The ground-state spin of Ni₁₃ as a ring of 13 with third-neighbour bonds

All 13 sites are Ni²⁺ (s = 1). H = Σ J Sᵢ·Sⱼ over 26 bonds (model values, cm⁻¹):
J = 8 on 1–4, 1–11, 2–5, 2–12, 3–6, 3–13, 4–7, 5–8, 6–9, 7–10, 8–11, 9–12, 10–13
J = −4 on 1–2, 1–13, 2–3, 3–4, 4–5, 5–6, 6–7, 7–8, 8–9, 9–10, 10–11, 11–12, 12–13
Without diagonalizing, which total spin from 0 to 13 has the least energy E(S)? M is the total Sᶻ.

Bounds are rounded outwards (lower ones down, upper ones up). Differences and the percentage come from the printed bounds.

Lieb–Mattis fails on the loop 1–2–3–4–1, with its 1 antiferromagnetic bond. A best collinear state turns 2, 3, 4, 8, 9, 10 down and frustrates 1–2, 1–11, 4–5, 7–8, 10–11, for an energy −156 + 2×24 = −108 and |M| = 1. A matrix-product state certifies E(0) ≤ −167.91. Any sector with a lower bound above that is out.

Split H − 16M into solvable pieces and their symmetry images, whose minima add up to a lower bound. S(A) sums the spins on the sites A, and a ⊗ b → c gives the sizes of two spins and of their sum. M′ is a piece's own M:
  −4 S₁·S₂ is least at 1 ⊗ 1 → 2: 4×(−1) = −4 [13 images]
  8 S₁·S₄ − 8M′ is least at 1 ⊗ 1 → 0: 8×(−2) − 8×0 = −16 [13 images]
The pieces' fields total 2×8 = 16 on every site. The sum is −13×4 − 13×16 = −260, so at M = S, E(S) ≥ −260 + 16S. That reaches −167.91 at S ≈ 5.76, and excludes S ≥ 6.

A moment bound minimizes ⟨H⟩ requiring only ⟨O†O⟩ ≥ 0 for spin polynomials O of a given degree (at degree 3, scalars and vectors on connected sites), and that S² acts as S(S+1) in the moments used. Optimality adds two facts about a sector's lowest state: ⟨[H, Sᵢ·Sⱼ×Sₖ]⟩ = 0, and ⟨[O, [H, O]]⟩ ≥ 0 for O = Σ c Sᵢ·Sⱼ. Certified bounds on E(S) (costs are for S = 0), with a dash where one wasn't run:
S | multiplets | degree 1 (6 moments, <0.1 s) ≥ | degree 2 (153, 0.1 s) ≥ | + optimality (153, 0.3 s) ≥ | + degree 3 (1349, 5 s) ≥ | trial ≤
0 | 11,298 | −261.04 | −171.23 | −170.54 | −168.40 | −167.91
1 | 30,537 | −258.88 | −169.07 | −168.24 | −166.05 | −163.20
2 | 41,262 | −254.56 | −164.38 | – | – | –
3 | 42,042 | −248.08 | −157.04 | – | – | –
4 | 35,178 | −239.44 | −147.10 | – | – | –
5 | 24,882 | −228.64 | −134.60 | – | – | –
The spins not listed are already excluded.

Degree 1 removes none; degree 2 removes S = 2 to 5; optimality removes none; degree 3 removes S = 1. E(0) is enclosed to 0.49 cm⁻¹ (0.29% of 167.91). So the ground state has S = 0, and not the collinear 1. The lowest level of another spin lies between −166.05 + 167.91 = 1.86 and −163.2 + 168.4 = 5.2 cm⁻¹ higher.

Uncertified, symmetrized ⟨Sᵢ·Sⱼ⟩ at S = 0 in the last relaxation (trial state in brackets), for one bond of each symmetry class: 0.50 (0.49) on 1–2, −1.37 (−1.37) on 1–4.